Bounds on the magnetization curve of the mixed-spin (1, 1/2) Heisenberg antiferromagnet on a bond-depleted checkerboard lattice, J = (1, 1, 1/4)

Spins 1 (A sites) and 1/2 (B and C sites) sit on an infinite checkerboard lattice with 1/3 of its bonds removed. Its 2D cell has four sites (A, B1, B2, C), and B1(0,−1) is B1 shifted by (0,−1) cells. Each cell's eight bonds form three symmetry classes:
class 1, J₁ = 1: A–B1, A–B1(0,−1), A–B2, A–B2(−1,0) (making a connected net)
class 2, J₂ = 1: A–C, A–C(−1,−1) (making chains)
class 3, J₃ = 1/4: B1–B2, B1–B2(−1,1) (making chains)
H = Σ J Sᵢ·Sⱼ − h Σ Sᶻᵢ counts each bond once, with ħ = 1. Bound the ground-state energy per site e at every h ≥ 0, and the field h* at which all spins become polarized.

Decimal bounds and ranges are rounded outwards (lower ends down, upper ends up). Gaps and the trial energy's size come from the rounded bounds.

Let c₁, c₂, c₃ be the mean of ⟨S·S⟩ over each class, and m that of ⟨Sᶻ⟩, which by site letter is m = (1/4)m(A) + (1/2)m(B) + (1/4)m(C). Then e = c₁ + (1/2)c₂ + (1/8)c₃ − hm. A piece with total spin T has Tᶻ ≤ T, so any rising line under its levels, plotted against T, is an operator inequality in Tᶻ. Averaged over the piece's symmetry copies, it holds for these means in any state. S₁, S₂, … are a piece's spins as listed, and a sum of spins shares its letter with its quantum number.

The bond B1–A has levels −1, 1/2 at T = 1/2, 3/2, so c₁ ≥ max[−1, (3/2)m(A) + (3/2)m(B) − 7/4].
The bond C–A likewise gives c₂ ≥ max[−1, (3/2)m(A) + (3/2)m(C) − 7/4].
The bond B1–B2 has levels −3/4, 1/4 at T = 0, 1, so c₃ ≥ max[−3/4, 2m(B) − 3/4].
(a) On the four-arm star {A, B1, B2, C, B1(0,−1)}, K = S₂+S₃+S₄+S₅ and T = S₁+K give S₁·K = (1/2)T(T+1) − (1/2)K(K+1) − 1. Its lowest level for each T is −2, −3, −1, 2 at T = 0, 1, 2, 3, and Tᶻ averages to m(A) + 3m(B) + m(C). So
  3c₁ + c₂ ≥ max[−3, 2m(A) + 6m(B) + 2m(C) − 5, 3m(A) + 9m(B) + 3m(C) − 7].
(b) On the tailed triangle {A, C, B1, B2}, K = S₃+S₄, L = S₂+K and T = S₁+L give 2S₁·L + 3S₃·S₄ = T(T+1) − L(L+1) + (3/2)K(K+1) − 17/4. Its lowest level for each T is −17/4, −5/4, 15/4 at T = 1/2, 3/2, 5/2, and Tᶻ averages to m(A) + 2m(B) + m(C). So
  4c₁ + 2c₂ + 3c₃ ≥ max[−17/4, 3m(A) + 6m(B) + 3m(C) − 23/4, 5m(A) + 10m(B) + 5m(C) − 35/4].
(c) On the six-arm star {A, B1, B2, C, B1(0,−1), B2(−1,0), C(−1,−1)}, K = S₂+…+S₇ and T = S₁+K give S₁·K = (1/2)T(T+1) − (1/2)K(K+1) − 1. Its lowest level for each T is −2, −3, −4, −1, 3 at T = 0, 1, 2, 3, 4, and Tᶻ averages to m(A) + 4m(B) + 2m(C). So
  4c₁ + 2c₂ ≥ max[−4, 3m(A) + 12m(B) + 6m(C) − 10, 4m(A) + 16m(B) + 8m(C) − 13].

Minimizing e under these, with c₁ ≤ 1/2, c₂ ≤ 1/2, c₃ ≤ 1/4, |m(A)| ≤ 1, |m(B)| ≤ 1/2 and |m(C)| ≤ 1/2, gives a broken line:
h | optimal c₁, c₂, c₃ | optimal m(A), m(B), m(C) | e ≥
0 to 1/2 | −1, 0, −1/12 | 1/6, 1/3, −1/3 | −97/96 − (1/8)h
1/2 to 3 | −1, 0, 1/4 | 1/3, 1/6, 1/6 | −31/32 − (5/24)h
3 to 5 | 0, −1, 1/4 | 2/3, 1/2, −1/6 | −15/32 − (3/8)h
above 5 | 1/2, 1/2, 1/4 | 1, 1/2, 1/2 | 25/32 − (5/8)h
As e is concave in h, and its slope is at least −5/8, only the corners need proof, each by a positive combination of the inequalities:
  h = 0: e = (1/24)(4c₁ + 2c₂ + 3c₃) + (5/12)(2c₁ + c₂) ≥ −17/96 − 5/6 = −97/96
  h = 1/2: e = (1/24)(4c₁ + 2c₂ + 3c₃ − 3m(A) − 6m(B) − 3m(C)) + (5/12)(2c₁ + c₂) ≥ −23/96 − 5/6 = −103/96
  h = 3: e = (5/8)(−c₃) + (1/4)(4c₁ + 2c₂ + 3c₃ − 3m(A) − 6m(B) − 3m(C)) ≥ −5/32 − 23/16 = −51/32
  h = 5: e = (5/8)(−c₃) + (1/4)(4c₁ + 2c₂ + 3c₃ − 5m(A) − 10m(B) − 5m(C)) ≥ −5/32 − 35/16 = −75/32

Trial states give upper bounds. In the cone state the spins have azimuth 0° at A, 180° at B1, 180° at B2, 180° at C in every cell, and one polar angle θ. So e ≤ −(23/32) sin²θ + (25/32) cos²θ − (5/8)h cos θ, which is least at cos θ = (5/24)h, up to 1.
State 1 has A down and the rest up: c₁ = −1/2, c₂ = −1/2, c₃ = 1/4 and m = 1/8, so e ≤ −23/32 − (1/8)h.
State 2 has all spins up: c₁ = 1/2, c₂ = 1/2, c₃ = 1/4 and m = 5/8, so e ≤ 25/32 − (5/8)h.

The pieces are added one at a time below. Gaps are relative to 0.718, the size of the trial energy at h = 0. The last column is what the inequalities allow once e is at most the trial energy, before that is rounded.
h | e ≥ from bonds | with (a) | with (b) | with (c) | e ≤ | gap | m over its saturated value
0 | −1.594 | −1.261 | −1.150 | −1.011 | −0.718 (state 1) | 41% | ≤ 0.47
1 | −1.844 | −1.428 | −1.289 | −1.178 | −0.843 (state 1) | 47% | ≤ 0.60
2 | −2.219 | −1.636 | −1.441 | −1.386 | −0.979 (cone) | 57% | ≤ 0.73
3 | −2.594 | −1.886 | −1.594 | −1.594 | −1.304 (cone) | 40% | 0.15 to 0.84
4 | −2.969 | −2.141 | −1.969 | −1.969 | −1.760 (cone) | 29% | 0.31 to 0.94

Above h = 5 the lower bound equals the polarized state's energy, so h* ≤ 5. The cone is lower than that state up to h = 24/5. Small tilts εu, with u = 3, −2, −2, −2 on A, B1, B2, C, do better. As Σ(uᵢ − uⱼ)² is 100, 50 and 0 by class, they change a cell's energy by ε²/2 times hΣSᵢuᵢ² − ΣJSᵢSⱼ(uᵢ − uⱼ)² = 15h − 75, which is negative for h < 5. So h* = 5 exactly.